Is there a complete gap above band 1 of a body-centred tetragonal lattice with space group I4/mmm?

An atom in the infinite continuum has H = −∇² + V with

V = −2 (cos x cos z + cos y cos z).

The coordinates are the phases bᵢ·r of the conventional cell's reciprocal basis, so ∇² = ∂x² + ∂y² + 0.75∂z², with energies in units of ħ²b₁²/2m. Reciprocal vectors G = (h, j, l) have integer entries with h + j + l even, and |G|² = h² + j² + 0.75l². Bound Δ = min E₂(k) − max E₁(k), over the whole Brillouin zone of the primitive cell.

Bounds are rounded outwards (lower ones down, upper ones up), and squared distances are rounded up. Percentages and bounds on Δ come from the printed numbers, unless marked “before rounding” or “by slope”.

Term by term, V ≥ v = −(2×2) = −4. Treated as separate oscillators (uncertified), the wells give Δ ≈ 2.0.

well at (in units of π) | per primitive cell | V | curvatures κ | quanta √(2κ) | lowest level
(0, 0, 0) | 1 | −4.00 | 2.00, 2.00, 3.00 | 2.00, 2.00, 2.45 | −0.78

Symmetry and time reversal leave 1/16 of the zone, a polyhedron with corners Γ = (0, 0, 0), (1/2, 1/2, 0), (1/2, 1/2, 1/2), (0, 0, 1), (7/8, 0, 0), (1/8, 0, 1), (7/8, 1/8, 0) and (1/8, 1/8, 1), where |k|² ≤ 25/32. Plane waves up to a cutoff give upper bounds. On the rest H(k) ≥ d(G) = (|G| − |k|max)² − 4. If every d exceeds 0.6, subtracting Σ V|G⟩⟨G|V/(d − 0.6) over them (Schur) gives a lower matrix, whose levels below 0.6 are lower bounds at every k. Where a coarse search puts the edges, the two matrices give:

G² up to | waves | least d | E₁ at (0, 0, 1) | E₂ at (1/2, 1/2, 0)
5 | 27 | (√5.75 − 0.884)² − 4 ≈ −1.7 | ≤ −0.96, no lower bound | ≤ 0.31, no lower bound
8 | 63 | (√9.75 − 0.884)² − 4 ≈ 1.0 | [−1.196, −1.102] | [−0.12, 0.09]
14 | 145 | (√15.75 − 0.884)² − 4 ≈ 5.5 | [−1.1174, −1.1149] | [0.07116, 0.07166]

With 145 waves, the symmetry points and corners show that Δ ≤ 0.08 + 1.12 = 1.2:

k | levels for V = 0 | E₁ | E₂
Γ | 0, 7/4 (×8) | [−1.20, −1.19] | [0.51, 0.52]
(1/2, 0, 1/2) | 7/16 (×2) | [−1.15, −1.14] | [0.15, 0.16]
(1/2, 1/2, 0) | 1/2 (×2) | [−1.14, −1.13] | [0.07, 0.08]
(1/2, 1/2, 1/2) | 11/16 (×4) | [−1.14, −1.13] | [0.20, 0.21]
(0, 0, 1) | 3/4 (×2) | [−1.12, −1.11] | [0.31, 0.32]
(7/8, 0, 0) | 0.77 (×3) | [−1.12, −1.11] | [0.28, 0.29]
(7/8, 1/8, 0) | 25/32 (×4) | [−1.12, −1.11] | [0.25, 0.26]

In between, use that H(k) − |k|² is affine in k. Cut the domain into five cells and freeze the lowest state of each centre. Its energy is at least E₁ and convex in k, so the corners prove E₁ ≤ −0.76:

corners | top Ritz value there
Γ, (0, 0, 1), (1/8, 0, 1), (1/8, 1/8, 1) | −0.76, −1.05, −1.05, −1.04
Γ, (1/2, 1/2, 0), (1/2, 1/2, 1/2), (7/8, 1/8, 0) | −0.88, −1.06, −0.97, −0.91
Γ, (1/2, 1/2, 1/2), (1/8, 0, 1), (1/8, 1/8, 1) | −0.84, −0.91, −0.97, −0.99
Γ, (1/2, 1/2, 1/2), (7/8, 0, 0), (1/8, 0, 1) | −0.93, −0.95, −0.76, −0.77
Γ, (1/2, 1/2, 1/2), (7/8, 0, 0), (7/8, 1/8, 0) | −0.83, −0.90, −0.97, −0.99

For E₂, cut the domain afresh, and in each cell add to the lower matrix a large multiple of the projector on the centre's lowest state. That has rank one, so the least eigenvalue μ is still at most E₂. For any point c, μ − |k − c|² is concave in k, so its least value at the corners bounds the whole cell. With rounded entries this gives E₂ ≥ −0.27:

corners | μ there | c | squared distance to c | least difference
Γ, (0, 0, 1), (1/8, 0, 1), (1/8, 1/8, 1) | 0.46, 0.29, 0.27, 0.25 | (0.08, 0.08, 0.63) | 0.32, 0.12, 0.12, 0.11 | 0.14
Γ, (1/2, 1/2, 0), (1/2, 1/2, 1/2), (7/8, 1/8, 0) | 0.25, 0.03, 0.14, 0.12 | (0.49, 0.23, 0.1) | 0.31, 0.09, 0.20, 0.17 | −0.06
Γ, (1/2, 1/2, 1/2), (1/8, 0, 1), (1/8, 1/8, 1) | 0.40, 0.03, 0.24, 0.25 | (0.33, 0.3, 0.56) | 0.44, 0.08, 0.28, 0.22 | −0.05
Γ, (1/2, 1/2, 1/2), (7/8, 0, 0), (1/8, 0, 1) | 0.35, 0.06, 0.02, 0.11 | (0.53, 0, 0.47) | 0.45, 0.26, 0.29, 0.38 | −0.27
Γ, (1/2, 1/2, 1/2), (7/8, 0, 0), (7/8, 1/8, 0) | 0.22, 0.09, 0.16, 0.17 | (0.47, 0.2, 0.2) | 0.30, 0.16, 0.24, 0.20 | −0.08

Conversely, E₁ ≥ −1.1174 at (0, 0, 1) and E₂ ≤ 0.07166 at (1/2, 1/2, 0), so Δ ≤ 1.18906. The slack is the distance to that, as a share of its size. Now bisect the worst cell repeatedly, each half keeping its parent's bound if that is better. Here the corner values and distances aren't rounded. For comparison, the last column uses only that √(E + 4) has slope at most 1 in k, with at least as many cells.

cells | max E₁ ≤ | min E₂ ≥ | Δ ≥ | slack | time | Δ ≥, by slope
5 + 5 | −0.76 | −0.27 | 0.49 | 59% | 84 ms | −3.49
8 + 8 | −0.84 | −0.07 | 0.77 | 35% | 0.2 s | −3.05
40 + 40 | −1.01 | 0.04 | 1.05 | 12% | 0.99 s | −1.25
200 + 200 | −1.094 | 0.071 | 1.165 | 2.0% | 5.2 s | −0.13
800 + 200 | −1.1144 | 0.0711 | 1.1855 | 0.30% | 9.3 s | 0.46

So 1.1855 ≤ Δ ≤ 1.18906, and the gap is complete. Before rounding, the cutoff's uncertainty in the two levels behind the upper bound makes up 85% of this interval. Discarding the cells whose bounds rule them out puts the minimum within 0.078 of (1/2, 1/2, 0), up to symmetry. The oscillator estimate is about 1.7 times the gap.

The same proof at other depths gives:

V scaled by | max E₁ | min E₂ | Δ
0.25 | [0.46, 0.48] | [0.47, 0.48] | [−0.01, 0.02]
0.5 | [0.00, 0.02] | [0.39, 0.41] | [0.37, 0.41]
0.75 | [−0.54, −0.51] | [0.27, 0.28] | [0.78, 0.82]
1 | [−1.1174, −1.1144] | [0.0711, 0.07166] | [1.1855, 1.18906]